Barta's bound for the XXZ model on a tube of 5 stacked squares

For 20 spins 1/2, H = Σ (SᵢˣSⱼˣ + SᵢʸSⱼʸ + 2 SᵢᶻSⱼᶻ) over 36 bonds: 1–2, 1–4, 1–5, 2–3, 2–6, 3–4, 3–7, 4–8, 5–6, 5–8, 5–9, 6–7, 6–10, 7–8, 7–11, 8–12, 9–10, 9–12, 9–13, 10–11, 10–14, 11–12, 11–15, 12–16, 13–14, 13–16, 13–17, 14–15, 14–18, 15–16, 15–19, 16–20, 17–18, 17–20, 18–19, 19–20. Bound the lowest energy E with total Sᶻ = 0, and the step from E to the lowest energy with Sᶻ = 1.

Bounds are rounded outwards (lower ones down, upper ones up) unless marked “about”, and the stars' minima are rounded down. Errors and the step's range come from the printed bounds.

Rotating the sublattice {1,3,6,8,9,11,14,16,17,19} by π about z (Marshall) makes every exchange element −1/2, so E ≥ min Hψ/ψ for any ψ > 0 on the 184,756 configurations with 10 spins down. If a counts antiparallel bonds, ψ = 1 has Hψ/ψ = 18 − 1.5a. As a is at most 36 and averages 36×2×10×10/(20×19) = 360/19, −36 ≤ E ≤ −10.421.

Take ψ = tᵃ with t = 1.39. Exchanging an antiparallel bond's spins adds −½t^(the change in a) to the diagonal energy. The worst configuration at 14 of the 27 values of a:
a | configurations | down spins of the worst | Hψ/ψ
36 | 2 | {1,3,6,8,9,11,14,16,17,19} | −18 − ½(8t⁻⁴ + 8t⁻⁵ + 20t⁻⁶) ≥ −21.229
31 | 16 | {1,3,6,8,9,11,14,15,16,17} | −13 − ½(t⁵ + 2t⁻¹ + 2t⁻² + 11t⁻⁴ + 5t⁻⁵ + 10t⁻⁶) ≥ −19.480
29 | 128 | {2,4,5,7,10,12,14,15,16,17} | −11 − ½(t³ + 2t + 2 + 5t⁻² + t⁻³ + 9t⁻⁴ + 4t⁻⁵ + 5t⁻⁶) ≥ −18.151
27 | 544 | {1,3,6,8,9,11,13,14,15,17} | −9 − ½(t⁴ + t³ + 2t² + t + 1 + 3t⁻² + 9t⁻⁴ + 4t⁻⁵ + 5t⁻⁶) ≥ −18.051
25 | 2544 | {1,3,6,8,11,13…17} | −7 − ½(t⁶ + t⁵ + 2t + 4 + 2t⁻² + t⁻³ + 9t⁻⁴ + 3t⁻⁵ + 2t⁻⁶) ≥ −18.928
23 | 8624 | {2,4,5,10,11,12,14,15,16,17} | −5 − ½(t⁶ + t⁵ + 2t + 6 + 4t⁻² + 3t⁻³ + 5t⁻⁴ + t⁻⁵) ≥ −17.951
21 | 19,616 | {1,3,6,7,8,13…17} | −3 − ½(t⁶ + t⁴ + t³ + 3t² + 2t + 4 + 4t⁻² + 3t⁻³ + 2t⁻⁴) ≥ −17.966
19 | 26,896 | {1,3,6,7,11,13…17} | −1 − ½(2t⁶ + t⁵ + 2t² + 2t + 6 + t⁻¹ + 3t⁻² + t⁻³ + t⁻⁴) ≥ −18.586
17 | 20,736 | {1,3,6,7,10,11,13,14,15,17} | 1 − ½(2t⁶ + t⁴ + 2t³ + 5t² + 2 + 2t⁻¹ + 2t⁻² + t⁻⁴) ≥ −17.966
15 | 9936 | {2,3,6,7,10,11,14,15,16,17} | 3 − ½(3t⁶ + t⁵ + 3t⁴ + t + 2 + t⁻¹ + 3t⁻² + t⁻³) ≥ −19.031
13 | 2768 | {2,3,6,7,10,11,13,14,15,17} | 5 − ½(3t⁶ + 3t⁴ + 2t³ + 4t² + 1) ≥ −18.469
11 | 336 | {1,5,9…16} | 7 − ½(t⁶ + 4t⁵ + 2t⁴ + 4t²) ≥ −14.582
9 | 80 | {1,2,3,5,6,7,9,10,11,12} | 9 − ½(3t⁶ + t⁴ + 4t² + 1) ≥ −8.050
6 | 8 | {1…10} | 12 − ½(4t⁴ + 2t²) ≥ 2.601
The other values of a give at least −21.104, so E ≥ −21.229.

For comparison, a star of d bonds with Sᶻ = m has its lowest level at −Δ/4 − ½√((d+1)²/4 + (Δ² − 1)m²) if |m| ≤ (d − 1)/2, where Δ = 2 is the zz coupling. Its polarized states, at Δd/4, lie higher. H is the sum of the stars of 3 and 4 bonds around {1,3,6,8,9,11,14,16,17,19}, with the minima −0.5 − ½√(2² + 3×1²) and −0.5 − ½√(2.5² + 3×1.5²), so E ≥ −4×1.823 − 6×2.303 = −21.11.

The eigenvector certifies −19.76136 ≤ E ≤ −19.76135. Barta's and Rayleigh's bounds, each optimized, with parameters counted after symmetry and errors relative to that upper end:
  tᵃ (1 parameter, 0.6 s): −21.218 (7.4%) and −19.142 (3.1%)
  a factor per bond (5 parameters, 0.8 s): −20.945 (6.0%) and −19.200 (2.8%)
  + pairs at distance 2 (12 parameters, 1 s): −20.177 (2.1%) and −19.317 (2.2%)
  + all pairs (21 parameters, 2 s): −19.996 (1.2%) and −19.545 (1.1%)
Rayleigh's best t is about 1.729, and at its unrounded value Barta's bound is about −90.2.

With 9 spins down, such functions give [−18.163, −16.926]. So by them alone the step lies between −18.163 + 19.545 = 1.382 and −16.926 + 19.996 = 3.07. That sector's eigenvector certifies [−17.20023, −17.20022], and the two eigenvectors narrow the difference to [2.56112, 2.56114].